Certifying the spin gap of an open chain of 5 sites in the Hubbard model

The five sites have one orbital each, and the four bonds are 1–2–3–4–5. The Hamiltonian is H = −t Σ hᵢⱼ + U Σ nᵢ↑nᵢ↓, where hᵢⱼ = Σσ (c†ᵢσ cⱼσ + h.c.) hops along a bond. Here t = 1 and U = 8, so energies are in units of t.

For four electrons in this finite lattice model, E(S) is the lowest energy with total spin S. Which spin lies lowest, and by how much?

Bounds are rounded outwards (lower ones down, upper ones up). Gaps and percentages come from the rounded numbers.

The one-electron levels are ±1.732, ±1 and 0, so four free electrons close a shell below a gap of 1.000. Site by site, the frontier orbitals are (0.50, 0.50, 0, −0.50, −0.50) at −1 and (0.58, 0, −0.58, 0, 0.58) at 0.

S | multiplets | free electrons | E(S) ≤ (numerical eigenvector)
0 | 50 | −5.46 | −2.725
1 | 45 | −4.46 | −2.455
2 | 5 | −1.73 | −1.732

The trial states suggest Δ = E(1) − E(0) ≈ 0.270, but a positive lower bound on Δ needs a lower bound on E(1) above −2.725. We minimize ⟨H⟩ over moments for which ⟨A†B⟩ is a positive semidefinite matrix, and verify the dual solution in interval arithmetic. The sector enters as ⟨A†Z⟩ = 0 for Z = Σnᵢ − 4 and the total Sᶻ − S and S⁺, which annihilate a multiplet's top state. Operators that lead to an impossible sector are set to annihilate the state. Moments are averaged over the symmetry (1↔5, 2↔4). Rung 0 draws A and B from 1, cᵢσ, nᵢ, nᵢ↑nᵢ↓, cᵢ↑cᵢ↓ and the spins Sᵢ, and each later rung adds a family, all together with adjoints, spin-rotated images and i ↔ j.

rung | added | moments | seconds | E(0) ≥ | E(1) ≥ | Δ ≥ | Δ ≤
0 | – | 46 and 81 | 0.05 | −5.465 | −4.465 | −1.740 | 3.010
1 | nᵢ↓cᵢ↑ on the 5 sites | 62 and 113 | 0.05 | −3.491 | −3.153 | −0.428 | 1.036
2 | Sᶻᵢcⱼ↑ + S⁻ᵢcⱼ↓ on the 4 bonds | 99 and 191 | 0.08 | −2.923 | −2.644 | 0.081 | 0.468
3 | Sᶻᵢcₖ↑ + S⁻ᵢcₖ↓ on the 3 pairs i, k two bonds apart | 134 and 277 | 0.1 | −2.874 | −2.598 | 0.127 | 0.419
4 | S⁺ᵢcⱼ↓ on the 4 bonds | 139 and 388 | 0.3 | −2.874 | −2.506 | 0.219 | 0.419
5 | c†c and cc on all 10 pairs (the D, Q and G conditions) | 198 and 522 | 0.5 | −2.844 | −2.456 | 0.269 | 0.389
6 | Sᶻᵢ(nⱼ↓ − ½)cⱼ↑ + S⁻ᵢ(nⱼ↑ − ½)cⱼ↓ on the 4 bonds | 253 and 662 | 0.9 | −2.768 | −2.456 | 0.269 | 0.313
7 | nᵢcⱼ↑ on the 4 bonds | 312 and 810 | 2.7 | −2.740 | −2.456 | 0.269 | 0.285
8 | the spin-½ parts of c†cc, one factor per site, on the 3 connected triples | 450 and 1156 | 8.2 | −2.730 | −2.456 | 0.269 | 0.275

Rung 2 is the first to prove Δ > 0, and the last bracket is 2.2% as wide as the expected gap. For the other spins, a certified diagonalization gives E(2) ≥ −1.733. So the ground state is a singlet, and these bounds put every other spin at least 0.269 higher. Here the sectors are small enough for verified Cholesky factorizations of H − E. With the numerical eigenvectors they give −2.7258 ≤ E(0) ≤ −2.7257 and −2.4552 ≤ E(1) ≤ −2.4551, so 0.2705 ≤ Δ ≤ 0.2707. The differences of each rung's two lower bounds, 0.338, 0.279, 0.276, 0.368, 0.388, 0.312, 0.284 and 0.274 from rung 1 on, are only estimates. At rung 8, a rotation-invariant mixture with only ⟨S²⟩ ≥ 2 has 450 moments and gives E(1) ≥ −2.527, a loss of 0.071. Keeping Sᶻ = 1 but dropping the condition on S⁺ gives −2.456, with no loss at these digits.

Some uncertified moments at rung 8, beside the symmetry-averaged trial states', are:

moment | S = 0, optimum | S = 0, trial | S = 1, optimum | S = 1, trial
⟨Sᶻ₁⟩ | 0.000 | 0.000 | 0.373 | 0.373
⟨Sᶻ₂⟩ | 0.000 | 0.000 | 0.082 | 0.082
⟨Sᶻ₃⟩ | 0.000 | 0.000 | 0.091 | 0.091
⟨h₁₂⟩ | 0.926 | 0.929 | 0.630 | 0.630
⟨h₂₃⟩ | 0.866 | 0.862 | 0.912 | 0.912
electrons per orbital at −1.732 | 1.639 | 1.635 | 1.617 | 1.617
electrons per orbital at −1.000 | 1.470 | 1.476 | 0.960 | 0.960
electrons per orbital at 0.000 | 0.340 | 0.335 | 0.927 | 0.927
electrons per orbital at 1.000 | 0.317 | 0.318 | 0.252 | 0.252

For other values of U the first rungs give these lower bounds on Δ.

U | E(0) ≤ | E(1) ≤ | difference | rung 1 | rung 2 | rung 3 | rung 4 | rung 5 | rung 6 | rung 7 | rung 8
−8 | −17.382 | −11.179 | 6.203 | 5.671 | 5.980 | 6.033 | 6.165 | 6.202 | 6.202 | 6.202 | 6.202
−2 | −7.554 | −5.832 | 1.722 | 1.608 | 1.666 | 1.681 | 1.715 | 1.721 | 1.721 | 1.721 | 1.721
1 | −4.728 | −3.937 | 0.791 | 0.733 | 0.776 | 0.781 | 0.789 | 0.790 | 0.790 | 0.790 | 0.790
2 | −4.166 | −3.524 | 0.642 | 0.454 | 0.594 | 0.610 | 0.637 | 0.641 | 0.641 | 0.641 | 0.641
4 | −3.423 | −2.971 | 0.452 | 0.015 | 0.336 | 0.369 | 0.434 | 0.451 | 0.451 | 0.451 | 0.451
16 | −2.258 | −2.113 | 0.145 | −0.710 | −0.108 | −0.052 | 0.035 | 0.144 | 0.144 | 0.144 | 0.144